Ising ring of seven spins with a mode that stretches three bonds

With Pauli matrices X, Y, Z, and no cut-off on the quanta, whose energy is the unit,
H = h + a†a + gV(a + a†), g = 0.8,
h = X₁ + X₂ + X₃ + X₄ + X₅ + X₆ + X₇ + 0.5(Z₁Z₂ + Z₁Z₇ + Z₂Z₃ + Z₃Z₄ + Z₄Z₅ + Z₅Z₆ + Z₆Z₇),
V = Z₁Z₂ + Z₃Z₄ + Z₆Z₇.
Enclose the lowest energy E.

Bounds are rounded outwards (lower ones down, upper ones up). Gaps come from the printed numbers.

h has the lowest level −7.443. With |A|² = A†A, dropping |a + gV|² leaves h − 0.64V² ≥ −10.695, where
V² = 3 + 2(Z₁Z₂Z₃Z₄ + Z₁Z₂Z₆Z₇ + Z₃Z₄Z₆Z₇).
The bound ignores the commutators
C = [h, V] = −2i(Y₁Z₂ + Z₁Y₂ + Y₃Z₄ + Z₃Y₄ + Y₆Z₇ + Z₆Y₇),
D = [V, C] = −4(X₁ + X₂ + X₃ + X₄ + X₆ + X₇),
C†C = 24 + 8(X₁X₂ + X₃X₄ + X₆X₇) + 8(Y₁Z₂Y₃Z₄ + Y₁Z₂Z₃Y₄ + Z₁Y₂Y₃Z₄ + Z₁Y₂Z₃Y₄ + Y₁Z₂Y₆Z₇ + Y₁Z₂Z₆Y₇ + Z₁Y₂Y₆Z₇ + Z₁Y₂Z₆Y₇ + Y₃Z₄Y₆Z₇ + Y₃Z₄Z₆Y₇ + Z₃Y₄Y₆Z₇ + Z₃Y₄Z₆Y₇).

Eigenstates have ⟨[H, Va]⟩ = ⟨(C − V)a − gV²⟩ = 0. Adding cg times this and its adjoint turns the square into |a + g(1 − c)V − gcC|², and leaves h − g²[(1 + c²)V² − c(1 − c)D + c²C†C]. Its lowest level, a lower bound on E for any c, is at least −10.459 at c = 0.03, −10.351 at 0.05, −10.261 at 0.1, −10.459 at 0.15 and −11.046 at 0.2 (near the best of eleven values tried, 70 ms in all). For c = 0.1 the operator is
h − 0.6464V² + 0.0576D − 0.0064C†C = −2.0928 + 0.7696(X₁ + X₂ + X₃ + X₄ + X₆ + X₇) + X₅ − 0.0512(X₁X₂ + X₃X₄ + X₆X₇) + 0.5(Z₁Z₂ + Z₁Z₇ + Z₂Z₃ + Z₃Z₄ + Z₄Z₅ + Z₅Z₆ + Z₆Z₇) − 0.0512(Y₁Z₂Y₃Z₄ + Y₁Z₂Z₃Y₄ + Z₁Y₂Y₃Z₄ + Z₁Y₂Z₃Y₄ + Y₁Z₂Y₆Z₇ + Y₁Z₂Z₆Y₇ + Z₁Y₂Y₆Z₇ + Z₁Y₂Z₆Y₇ + Y₃Z₄Y₆Z₇ + Y₃Z₄Z₆Y₇ + Z₃Y₄Y₆Z₇ + Z₃Y₄Z₆Y₇) − 1.2928(Z₁Z₂Z₃Z₄ + Z₁Z₂Z₆Z₇ + Z₃Z₄Z₆Z₇).

The adiabatic bound works with the coordinate q = (a + a†)/2 instead. The zero-point energy of an oscillator of frequency κ gives a†a ≥ (1 − κ²)q² − (1 − κ)/2, and what is left can be minimized at each q. The lowest level of h + 1.6qV is concave in q, so it lies above its chords, and its slope is at most 4.8 in size. At q = −2.8, −2.4, …, 2.8 it is at least −15.133, −13.365, −11.667, −10.088, −8.724, −7.723, −7.264, −7.444, −8.2, −9.374, −10.81, −12.407, −14.103, −15.861, −17.661. With κ = 0.05 the worst piece is −5.313 − 4.395q + 0.9975q² − 0.475, at q ≈ 2.203, so E ≥ −10.630. A finer and wider grid gives −10.623 at κ = 0.05, and a coherent state at q = 2.2 gives E ≤ −10.135.

Ritz gives −8.102 with 1 quantum, −8.638 with 2, −9.397 with 4, −10.040 with 8 and −10.17326 with 16. From below, E ≥ x if every 128×128 pivot Fₙ = h + n − x − (n + 1)g²VFₙ₊₁⁻¹V is positive, where a completed square shows Fₙ ≥ n/2 for large n. With that and Ritz at 40 quanta, E is in [−10.1734509, −10.1734508] (0.7 s). Relative to the shift from h's level (≈ 2.73) the gaps are 19% (square), 3.2% (commutator) and 16% (adiabatic).

uncertified means | h | V² | D | C†C
lowest level at c = 0 | −6.32 | 6.84 | 14.58 | 31.05
at c = 0.1 | −5.50 | 7.85 | 9.72 | 38.02
Ritz state, with ⟨a†a⟩ ≈ 4.7 | −5.37 | 7.93 | 9.11 | 40.29

As g varies, with the lower bounds on the left:
g | square | commutator (c) | adiabatic (κ) | E | coherent state
0.2 | −7.582 | −7.512 (0.15) | −7.638 (0.8) | [−7.493, −7.492] | −7.469
0.4 | −8.043 | −7.769 (0.15) | −7.966 (0.45) | [−7.694, −7.693] | −7.608
0.6 | −8.986 | −8.500 (0.15) | −8.758 (0.15) | [−8.379, −8.378] | −8.287
0.8 | −10.695 | −10.261 (0.1) | −10.623 (0.05) | [−10.174, −10.173] | −10.135
1.2 | −17.046 | −16.874 (0.05) | −17.328 (0) | [−16.835, −16.834] | −16.825
1.6 | −26.850 | −26.766 (0.02) | −27.241 (0) | [−26.744, −26.743] | −26.740